Choosing moments to bound the energy of a complete bipartite graph of 2 and 5 sites in the Hubbard model

The seven sites have one orbital each, and the 10 bonds are 2–3, 1–3, 1–4, 1–5, 1–6, 1–7, 2–4, 2–5, 2–6 and 2–7. The Hamiltonian is H = −t Σ hᵢⱼ + U Σ nᵢ↑nᵢ↓, where hᵢⱼ = Σσ (c†ᵢσ cⱼσ + h.c.) hops along a bond. Here t = 1 and U = 4, so energies are in units of t.

E₀ is the lowest energy of this finite lattice model with five electrons. Which of 11 families of constraints raise a lower bound on it most cheaply?

Bounds are rounded outwards (lower ones down, upper ones up), and in the table of candidates, shares between 1.5% and 2% are rounded down. Unless stated otherwise, gaps and percentages come from the printed numbers.

The one-electron levels are ±3.162 and 0 (five times), so five free electrons leave an open shell, with three in the five orbitals at 0, at a total of −6.32. With the interaction, the best determinant found gives E₀ ≤ −4.8956, and a Lanczos vector of spin 1/2 over 735 determinants gives E₀ ≤ −5.2099. Their difference, 0.3143, serves as the correlation energy.

A ground state chosen with total Sᶻ = ½ makes the matrix ⟨A†B⟩ positive semidefinite for A, B in any list of operators, and has ⟨A†(Σnᵢ − 5)⟩ = ⟨A†(Sᶻ − ½)⟩ = 0, so the least ⟨H⟩ under these conditions is a lower bound. The first list has 1, cᵢσ, nᵢ, nᵢ↑nᵢ↓, cᵢ↑cᵢ↓, the spins Sᵢ and their adjoints. Operators that lead to an impossible sector are set to annihilate the state. Averaging over the 240 permutations of the sites that preserve H leaves 39 unknown moments, and the bound is −6.3246, which up to rounding is no better than dropping the interaction. No state has the optimal moments found. They make site 1 empty, single and double with probabilities p₀ = 0.265, p₁ = 0.735 and p₂ = 0.000, for which Cauchy–Schwarz limits √(⟨h₁₃⟩² + ⟨h₁₄⟩² + ⟨h₁₅⟩² + ⟨h₁₆⟩² + ⟨h₁₇⟩²) to √(8p₁)(√p₀ + √p₂) = 1.25, yet they have √(0.632² + 0.632² + 0.632² + 0.632² + 0.632²) = 1.41.

At site 1 the equations of motion are
  [c₁↑, H] = −c₃↑ − c₄↑ − c₅↑ − c₆↑ − c₇↑ + 4n₁↓c₁↑,
  [n₁↓c₁↑, H] = 4n₁↓c₁↑ − (n₁↓c₃↑ − S⁻₁c₃↓ + c†₃↓c₁↑c₁↓) − (n₁↓c₄↑ − S⁻₁c₄↓ + c†₄↓c₁↑c₁↓) − (n₁↓c₅↑ − S⁻₁c₅↓ + c†₅↓c₁↑c₁↓) − (n₁↓c₆↑ − S⁻₁c₆↓ + c†₆↓c₁↑c₁↓) − (n₁↓c₇↑ − S⁻₁c₇↓ + c†₇↓c₁↑c₁↓).
They suggest some of these 11 candidates, each taken together with adjoints, spin-rotated images and i ↔ j:
- Hubbard operators: nᵢ↓cᵢ↑ on the 7 sites
- bond hops: c†ᵢσ cⱼσ′ on the 10 bonds
- bond pairs: cᵢσ cⱼσ′ on the 10 bonds
- spin-dressed electrons: Sᶻᵢcⱼ↑ + S⁻ᵢcⱼ↓ on the 10 bonds
- charge-dressed electrons: nᵢcⱼ↑ on the 10 bonds
- pair-dressed holes: c†ⱼ↓cᵢ↑cᵢ↓ on the 10 bonds
- assisted hops: Σσ (nᵢ,−σ − ½)c†ᵢσ cⱼσ on the 10 bonds
- spin-dressed Hubbard operators: Sᶻᵢ(nⱼ↓ − ½)cⱼ↑ + S⁻ᵢ(nⱼ↑ − ½)cⱼ↓ on the 10 bonds
- distant spin dressings: Sᶻᵢcₖ↑ + S⁻ᵢcₖ↓ on the 11 pairs i, k two bonds apart
- distant pair dressings: c†ₖ↓cᵢ↑cᵢ↓ on the 11 pairs i, k two bonds apart
- three-site density matrices: ρ ⪰ 0 on the 25 connected triples

Each round tries every candidate left. The table gives the share of the remaining gap that it closes, and in brackets the moments that it adds. Of those that close at least 2% and a third of the round's largest share, the best per added moment is kept. A row ends when its family is kept. We stop after six rounds. Figures for sets whose bounds aren't printed use unrounded values.

candidate | round 1 | round 2 | round 3 | round 4 | round 5 | round 6
Hubbard operators | 58% (14)
bond hops | 0% (38) | 0.1% (34) | 2% (30) | 4% (20) | 16% (12)
bond pairs | 0% (23) | 1% (19) | 6% (19) | 0% (15) | 0% (11) | 1% (4)
spin-dressed electrons | 0% (34) | 59% (36) | 78% (46)
charge-dressed electrons | 0% (32) | 12% (34) | 20% (46) | 44% (44)
pair-dressed holes | 9% (28) | 2% (32) | 1.7% (41) | 5% (43) | 46% (47) | 60% (45)
assisted hops | 3% (40) | 0% (32) | 1% (32) | 1% (28) | 3% (20) | 16% (28)
spin-dressed Hubbard operators | 0% (40) | 2% (36) | 19% (54) | 40% (44) | 26% (58) | 29% (58)
distant spin dressings | 0% (24) | 65% (21)
distant pair dressings | 0.4% (19) | 7% (21) | 37% (24) | 8% (33) | 6% (38) | 12% (38)
three-site density matrices | 13% (206) | 64% (192) | 24% (184) | 56% (148) | 35% (122) | 49% (116)

round | added | moments | largest block | seconds for the kept set | E₀ ≥ | gap/correlation energy
1 | Hubbard operators | 53 | 8 | 0.09 | −5.6756 | 148%
2 | distant spin dressings | 74 | 12 | 0.1 | −5.3748 | 52%
3 | spin-dressed electrons | 120 | 16 | 0.2 | −5.2461 | 12%
4 | charge-dressed electrons | 164 | 20 | 0.3 | −5.2302 | 6.5%
5 | bond hops | 176 | 20 | 0.5 | −5.2270 | 5.4%
6 | pair-dressed holes | 221 | 24 | 0.6 | −5.2168 | 2.2%

The distant spin dressings work together with the Hubbard operators: they raise the bound by under 0.001 in round 1, but by 0.3008 in round 2. Once the distant spin dressings are in, the gain from three-site density matrices falls from 0.298 to 0.039. Leaving one family out of the final set multiplies its gap by 64 (Hubbard operators), 8.2 (distant spin dressings), 17 (spin-dressed electrons), 4.5 (charge-dressed electrons), 1.59 (bond hops) and 2.5 (pair-dressed holes).

Here are some uncertified moments of the optima found, beside the symmetry-averaged trial state's. Spin correlations are left out where the energy needn't fix them yet.

moment | round 1 | round 2 | round 6 | trial state
⟨n₁⟩ | 0.616 | 0.512 | 0.499 | 0.498
⟨n₃⟩ | 0.754 | 0.795 | 0.800 | 0.801
⟨n₁↑n₁↓⟩ | 0.028 | 0.028 | 0.028 | 0.028
⟨n₃↑n₃↓⟩ | 0.012 | 0.018 | 0.019 | 0.020
⟨h₁₃⟩ | 0.613 | 0.596 | 0.583 | 0.583
⟨S₁·S₃⟩ | – | – | −0.041 | −0.042

The mean occupations per one-electron orbital, each rounded on its own, are:

level | round 1 | round 2 | round 6 | trial state
−3.162 | 1.941 | 1.885 | 1.849 | 1.849
0.000 | 0.612 | 0.623 | 0.629 | 0.629
3.162 | 0.001 | 0.002 | 0.007 | 0.007

With the multipliers checked in interval arithmetic, the families kept give −5.2168 ≤ E₀ ≤ −5.2099. For other values of U, here is the bracket with the first list and Hubbard operators, and the share of it that one more family closes.

U | −8 | −2 | 1 | 2 | 8 | 16
E₀ ≤ | −19.781 | −9.322 | −5.916 | −5.613 | −4.800 | −4.489
E₀ ≥ | −20.953 | −9.763 | −6.124 | −5.950 | −5.322 | −4.937
bond hops | 1% | 0% | 0% | 0% | 2% | 2%
bond pairs | 0% | 0% | 0.3% | 0.3% | 4% | 6%
spin-dressed electrons | 4% | 6% | 58% | 58% | 59% | 54%
charge-dressed electrons | 17% | 25% | 16% | 14% | 12% | 10%
pair-dressed holes | 16% | 15% | 1% | 1% | 3% | 2%
assisted hops | 0.1% | 0% | 0% | 0% | 0% | 0%
spin-dressed Hubbard operators | 0.1% | 0.1% | 0.3% | 1% | 9% | 23%
distant spin dressings | 12% | 20% | 58% | 61% | 66% | 60%
distant pair dressings | 24% | 22% | 8% | 8% | 5% | 3%
three-site density matrices | 43% | 51% | 62% | 62% | 67% | 64%